Building Bazley's bound for ¹Σ⁺, ³Σ⁺ and ³Π in LiHe₂H⁶⁺ (line, R = 0.8 bohr)

Two electrons move in the continuum around fixed nuclei: He(1), Li, He(2) and H lie on a line in that order, with spacing R, where R = 0.8. In atomic units Ĥ = h₁ + h₂ + 1/r₁₂, with h = −∇²/2 − 2/r_He(1) − 3/r_Li − 2/r_He(2) − 1/r_H. Energies omit the nuclear repulsion, 2/0.8 + 2·6/0.8 + 3/1.6 + 4/1.6 + 2/2.4 ≈ 22.708. The point group is C∞v, of whose rotations about the z axis only multiples of 45° are used to sort the states. In each of the sectors ¹Σ⁺ (totally symmetric), ³Σ⁺ and ³Π (transforming like x), the levels are E₀ ≤ E₁ ≤ …, with each multiplet counted once. Which configurations carry the lower bound on E₀?

Bounds are rounded outwards (lower ones down, upper ones up). Gaps and percentages come from the printed numbers.

The states of h below −2.5 are counted by the eigenvalues above 1 of its Birman–Schwinger kernel. Expanding that in 1540 Sturmians, with a bound on the rest, shows that eigenvalue number 15 is at most 0.967, so there are only 14: 6×σ + 3×π + δ. Gaussian orbitals |i⟩ approximate those, and 4×σ + 2×π more, marked °, allow for correlation. Bounds on their residuals prove h ≥ Σ eᵢ|i⟩⟨i| − 2.5(1 − P), where P projects on all 22. These are the main ones used below, with their radius about the centre of charge, their mean inverse distance from each kind of centre (which shows where they sit) and their e:

orbital | √⟨r²⟩ | ⟨1/r_He(1)⟩ | ⟨1/r_Li⟩ | ⟨1/r_He(2)⟩ | ⟨1/r_H⟩ | e
1σ | 0.583 | 1.27 | 2.99 | 1.39 | 0.66 | −10.197
2σ | 0.951 | 1.33 | 1.27 | 1.92 | 0.98 | −7.123
3σ | 1.22 | 1.62 | 1.45 | 1.07 | 0.87 | −5.430
1π | 1.11 | 0.86 | 1.17 | 0.96 | 0.62 | −4.891
4σ | 1.5 | 0.76 | 0.88 | 0.79 | 0.67 | −3.735
5σ | 1.8 | 0.61 | 0.79 | 1.12 | 1.12 | −3.508
2π | 1.6 | 0.75 | 0.76 | 0.80 | 0.68 | −3.356
6σ | 2.4 | 0.78 | 0.68 | 0.49 | 0.46 | −2.633
3π | 2.3 | 0.53 | 0.64 | 0.56 | 0.45 | −2.603
7σ° | 1.5 | 0.95 | 1.21 | 1.22 | 1.20 | −2.059
4π° | 1.5 | 0.93 | 1.06 | 1.04 | 0.65 | −1.449
5π° | 1.6 | 0.78 | 1.45 | 0.98 | 0.57 | −0.855
9σ° | 1.5 | 1.04 | 2.44 | 1.47 | 0.86 | −0.834

Without repulsion a configuration has its bare energy, the sum of its e. A state with an electron outside P is only known to lie above −10.197 − 2.5 = −12.697, a ceiling on every bound from these orbitals. Bazley's projection restores part of the repulsion: by Cauchy–Schwarz, 1/r₁₂ is at least the operator that is (Q r₁₂ Q)⁻¹ on a set Q of configurations and 0 elsewhere, so that replacement lowers every level. A bound is set either by an eigenvalue of the matrix inside Q or by something left outside. Q starts from the lowest configuration. Each later step adds the lowest one outside if that holds the bound down, and otherwise the one that gains most at that step. The first few give a certificate: with their bare energies D on a diagonal and a rounded matrix M ≥ Q r₁₂ Q, completing squares in D + M⁻¹ − x leaves as many negative ones as there are eigenvalues below x. That is done with the exact M⁻¹ and shown rounded, without terms under 0.0005, and rounding M and x can leave it a little below the table's row for the same configurations. The conclusions use each table's last row, and not these short certificates.

¹Σ⁺ has 10·11/2 (σ⊗σ) + 5·6/2 (π⊗π) + 1·2/2 (δ⊗δ) = 71 configurations. From above, 256 correlated Gaussians give −18.6330, which leaves 1.7610 to recover from bare (1σ)².

added to Q | its bare energy | bound set by | E₀ ≥ | recovered
(1σ)² | −10.197 − 10.197 = −20.394 | Q's matrix | −18.992 | 79.6%
1σ 3σ | −10.197 − 5.430 = −15.627 | Q's matrix | −18.924 | 83.5%
(2σ)² | −7.123 − 7.123 = −14.246 | Q's matrix | −18.910 | 84.3%
1σ 4σ | −10.197 − 3.735 = −13.932 | Q's matrix | −18.897 | 85.0%
1σ 9σ° | −10.197 − 0.834 = −11.031 | Q's matrix | −18.886 | 85.6%
1σ 6σ | −10.197 − 2.633 = −12.830 | Q's matrix | −18.871 | 86.5%
1σ 7σ° | −10.197 − 2.059 = −12.256 | Q's matrix | −18.861 | 87.1%
all 71 |  | Q's matrix | −18.755 | 93.1%

For the first three, with x = −18.913:

rows of M | rows of M⁻¹, to four decimals | diagonal of D + M⁻¹ − x
0.714  −0.221  0.135 | 1.5007  0.2568  −0.1093 | 0.0197
−0.221  1.171  −0.283 | 0.2568  0.9500  0.1970 | 4.2360
0.135  −0.283  1.189 | −0.1093  0.1970  0.9003 | 5.5673

The quadratic form is about 5.567(v₃ − 0.020v₁ + 0.035v₂)² + 4.229(v₂ + 0.062v₁)² + 0.0015v₁². Outside Q nothing is below 1σ 2σ at −17.320, so E₀ ≥ −18.913, against the table's −18.910.

³Σ⁺ has 10·9/2 (σ⊗σ) + 5·4/2 (π⊗π) = 55 configurations. From above, 256 correlated Gaussians give −16.3585, which leaves 0.9615 to recover from bare 1σ 2σ.

added to Q | its bare energy | bound set by | E₀ ≥ | recovered
1σ 2σ | −10.197 − 7.123 = −17.320 | Q's matrix | −16.470 | 88.4%
2σ 3σ | −7.123 − 5.430 = −12.553 | Q's matrix | −16.435 | 92.0%
1σ 5σ | −10.197 − 3.508 = −13.705 | Q's matrix | −16.421 | 93.5%
3σ 5σ | −5.430 − 3.508 = −8.938 | Q's matrix | −16.416 | 94.0%
1σ 7σ° | −10.197 − 2.059 = −12.256 | Q's matrix | −16.410 | 94.6%
3σ 7σ° | −5.430 − 2.059 = −7.489 | Q's matrix | −16.407 | 95.0%
2σ 6σ | −7.123 − 2.633 = −9.756 | Q's matrix | −16.404 | 95.3%
all 55 |  | Q's matrix | −16.382 | 97.6%

For the first three, with x = −16.422:

rows of M | rows of M⁻¹, to four decimals | diagonal of D + M⁻¹ − x
1.176  −0.304  −0.211 | 0.9071  0.1530  0.0960 | 0.0091
−0.304  1.731  0.114 | 0.1530  0.6059  −0.0203 | 4.4749
−0.211  0.114  1.813 | 0.0960  −0.0203  0.5640 | 3.2810

The quadratic form is about 4.475(v₂ + 0.034v₁ − 0.005v₃)² + 3.281(v₃ + 0.029v₁)² + 0.0010v₁². Outside Q nothing is below 1σ 3σ at −15.627, so E₀ ≥ −16.422, against the table's −16.421.

³Π has 10·5 (σ⊗π) + 5·1 (π⊗δ) = 55 configurations. From above, 256 correlated Gaussians give −14.1528, which leaves 0.9352 to recover from bare 1σ 1π.

added to Q | its bare energy | bound set by | E₀ ≥ | recovered
1σ 1π | −10.197 − 4.891 = −15.088 | Q's matrix | −14.263 | 88.2%
1σ 3π | −10.197 − 2.603 = −12.800 | Q's matrix | −14.242 | 90.5%
1σ 5π° | −10.197 − 0.855 = −11.052 | Q's matrix | −14.225 | 92.3%
3σ 1π | −5.430 − 4.891 = −10.321 | Q's matrix | −14.217 | 93.1%
1π 4σ | −4.891 − 3.735 = −8.626 | Q's matrix | −14.211 | 93.8%
2σ 2π | −7.123 − 3.356 = −10.479 | Q's matrix | −14.206 | 94.3%
2σ 4π° | −7.123 − 1.449 = −8.572 | Q's matrix | −14.203 | 94.6%
all 55 |  | Q's matrix | −14.178 | 97.3%

For the first three, with x = −14.227:

rows of M | rows of M⁻¹, to four decimals | diagonal of D + M⁻¹ − x
1.212  −0.290  −0.140 | 0.8786  0.1538  0.1448 | 0.0176
−0.290  2.186  −0.563 | 0.1538  0.5353  0.2230 | 1.9623
−0.140  −0.563  1.448 | 0.1448  0.2230  0.7913 | 3.9663

The quadratic form is about 3.966(v₃ + 0.036v₁ + 0.056v₂)² + 1.950(v₂ + 0.075v₁)² + 0.0014v₁². Outside Q nothing is below 1σ 2π at −13.553, so E₀ ≥ −14.227, against the table's −14.225.

Taking out of the full Q every configuration with an orbital of one symmetry lowers the bounds by:

orbitals | ¹Σ⁺ | ³Σ⁺ | ³Π
σ | 1.639 (to bare (1σ)²) | 0.938 (to bare 1σ 2σ) | 0.910 (to bare 1σ 1π)
π | 0.041 | 0.007 | 0.910 (to bare 1σ 1π)
δ | under 0.001 | unused | 0.004

The full bounds took 14 s. In the vector that attains each (uncertified), the slack comes from the projected repulsion and from replacing h by e. Those two parts reach from the unrounded bound up to that vector's own true energy, and so need not add up to the gap to the Gaussians' upper bound. That gap is also given relative to the ionization energy (the ion's ground energy, from a separate trial function, less this level's upper bound: −10.195 + 18.633 = 8.438 for ¹Σ⁺, −10.195 + 16.358 = 6.163 for ³Σ⁺, −10.195 + 14.152 = 3.957 for ³Π).

sector | leading weights | true − projected repulsion | ⟨h₁ + h₂⟩ − bare | gap
¹Σ⁺ | (1σ)² 0.987, 1σ 3σ 0.0079, (2σ)² 0.0011 | 1.6978 − 1.5663 = 0.1315 | 0.0061 | 0.1220 (1.4%)
³Σ⁺ | 1σ 2σ 0.995, 2σ 3σ 0.0019, 1σ 5σ 0.0015 | 0.9403 − 0.9184 = 0.0219 | 0.0037 | 0.0235 (0.38%)
³Π | 1σ 1π 0.990, 1σ 3π 0.0067, 1σ 5π° 0.0012 | 0.9049 − 0.8818 = 0.0231 | 0.0052 | 0.0252 (0.64%)